Bounds from concavity in the Hubbard model on the maple-leaf lattice at n = 5/3

Spin-½ electrons move on an infinite two-dimensional lattice with sites A, B, C, D, E and F in each cell. Each cell's bonds, with the far end's cell offset in brackets, are of three types:
  α: A–B, A–F, B–C, C–D, D–E, E–F
  β: A–D(1,0), B–E(0,1), F–C(1,−1)
  γ: A–E(1,0), B–D(1,0), B–F(0,1), C–E(0,1), A–C(1,−1), F–D(1,−1)
Each site has five bonds.

  H = −Σ_bonds t T_ij + Σ_sites U d_i,

with T_ij = Σ_σ (c†_iσ c_jσ + h.c.), n_i = n_i↑ + n_i↓ and d_i = n_i↑ n_i↓. Here t = 1 and U = 4. There are n = 5/3 electrons per site, or 10 per cell, and e is the ground-state energy per site. What do energy bounds at other values of U prove about w = ⟨∂H/∂U⟩ per site, in any ground state at U = 4?

Bounds on e and w are rounded outwards (lower ones down, upper ones up). Gaps come from the printed numbers.

Here w = ⟨d_i⟩, averaged over equivalent terms. The ground state at U = 4 is a trial state at any other U, so e(U) ≤ e(4) + (U − 4)w. A lower bound at a larger U therefore limits w from below, and one at a smaller U from above.

Lower bounds come from Anderson's argument. In a symmetry-averaged state equivalent terms have equal means, so one cell of H − μ Σ n_i has the same mean as any cluster operator h with the same total coefficient for each type of term. That mean is at least the lowest level of h over all particle numbers. All sites are equivalent. The coefficients are optimized on the sites A00 B00 F01 D10, and then on A01 B01 F01 F02 C10 C11 D11 E11, there with T_ij and S_i·S_j allowed on further pairs (S_i the spin at i), in 7 s a point. Sites are named by position, so B10 is site B of cell (1,0). Upper bounds are from mean-field states or strips in matrix-product states of bond dimension up to 64. The gap between the two is given relative to the energy that the upper bound gains over uncorrelated sites, filled at random so as to minimize just the on-site terms.

At U = 4, with sites numbered from 1 as listed, the coefficients on four sites, at μ = 6.73, round to
  h = −6 T_12 − 3 T_14 − 0.85 T_23 − 4.31 T_24 − 0.84 T_34 + 5.99 d_1 + 4.11 d_2 + 7.39 d_3 + 6.51 d_4 − 11.18 n_1 − 11.88 n_2 − 8.23 n_3 − 9.09 n_4.
With 0, 1, 2, … electrons the lowest levels are about 0.00, −20.09, −38.57, −46.85, −52.63, −55.64, −56.763, −56.768, −56.760. The proved minimum gives e ≥ [−56.7684 + 6.73 × 10]/6 ≥ 1.755.

At U = 8, the coefficients on four sites, at μ = 10.73, round to
  h = −6 T_12 − 3 T_14 − 0.85 T_23 − 4.31 T_24 − 0.84 T_34 + 11.8 d_1 + 10.1 d_2 + 13.49 d_3 + 12.61 d_4 − 17 n_1 − 17.87 n_2 − 14.33 n_3 − 15.18 n_4.
The levels are about 0.00, −26.04, −49.02, −63.30, −74.00, −79.45, −80.766, −80.765, −80.760. The proved minimum gives e ≥ [−80.7657 + 10.73 × 10]/6 ≥ 4.422.

The table's other lower bounds, including all those on 8 sites, come from separate certificates that are not shown. Unless stated otherwise, what follows uses the better lower bound in each row.
U | lower bound, 4 sites | lower bound, 8 sites | upper bound | uncorrelated sites | gap
0 | −0.911 | −0.911 | – | – | –
1 | −0.245 | −0.224 | – | – | –
2 | 0.422 | 0.455 | 0.568 | 1.333 | 15%
3 | 1.089 | 1.131 | – | – | –
4 | 1.755 | 1.803 | 1.944 | 2.667 | 20%
6 | 3.089 | 3.144 | – | – | –
8 | 4.422 | 4.479 | 4.611 | 5.333 | 18%
12 | 7.089 | 7.146 | – | – | –
16 | 9.755 | 9.813 | – | – | –

The chords from U = 4 are:
  to 0: w ≤ (1.944 + 0.911)/4 ≤ 0.714
  to 1: w ≤ (1.944 + 0.224)/3 ≤ 0.723
  to 2: w ≤ (1.944 − 0.455)/2 ≤ 0.745
  to 3: w ≤ (1.944 − 1.131) ≤ 0.813
  to 6: w ≥ (3.144 − 1.944)/2 ≥ 0.600
  to 8: w ≥ (4.479 − 1.944)/4 ≥ 0.633
  to 12: w ≥ (7.146 − 1.944)/8 ≥ 0.650
  to 16: w ≥ (9.813 − 1.944)/12 ≥ 0.655
So 0.655 ≤ w ≤ 0.714, from U = 16 and 0. The trial state has 0.667 (uncertified). With four sites the range is 0.650 to 0.714. The short chord to 6 is not the best, and over so small a step the gap 0.141 amounts to 0.071 in w.

At U = 2 the best chords go to 16 and 0: w ≥ (9.813 − 0.568)/14 ≥ 0.660 and w ≤ (0.568 + 0.911)/2 ≤ 0.740, against 0.694 in the trial state.
At U = 8 the best chords go to 16 and 0: w ≥ (9.813 − 4.611)/8 ≥ 0.650 and w ≤ (4.611 + 0.911)/8 ≤ 0.691, against 0.667 in the trial state.
These two ranges overlap, so they do not prove that w changes at all. Concavity also fills in the table: e(5) is at least the average of 1.803 and 3.144, so at least 2.473, and at most 1.944 + 1 × (0.714) ≤ 2.658.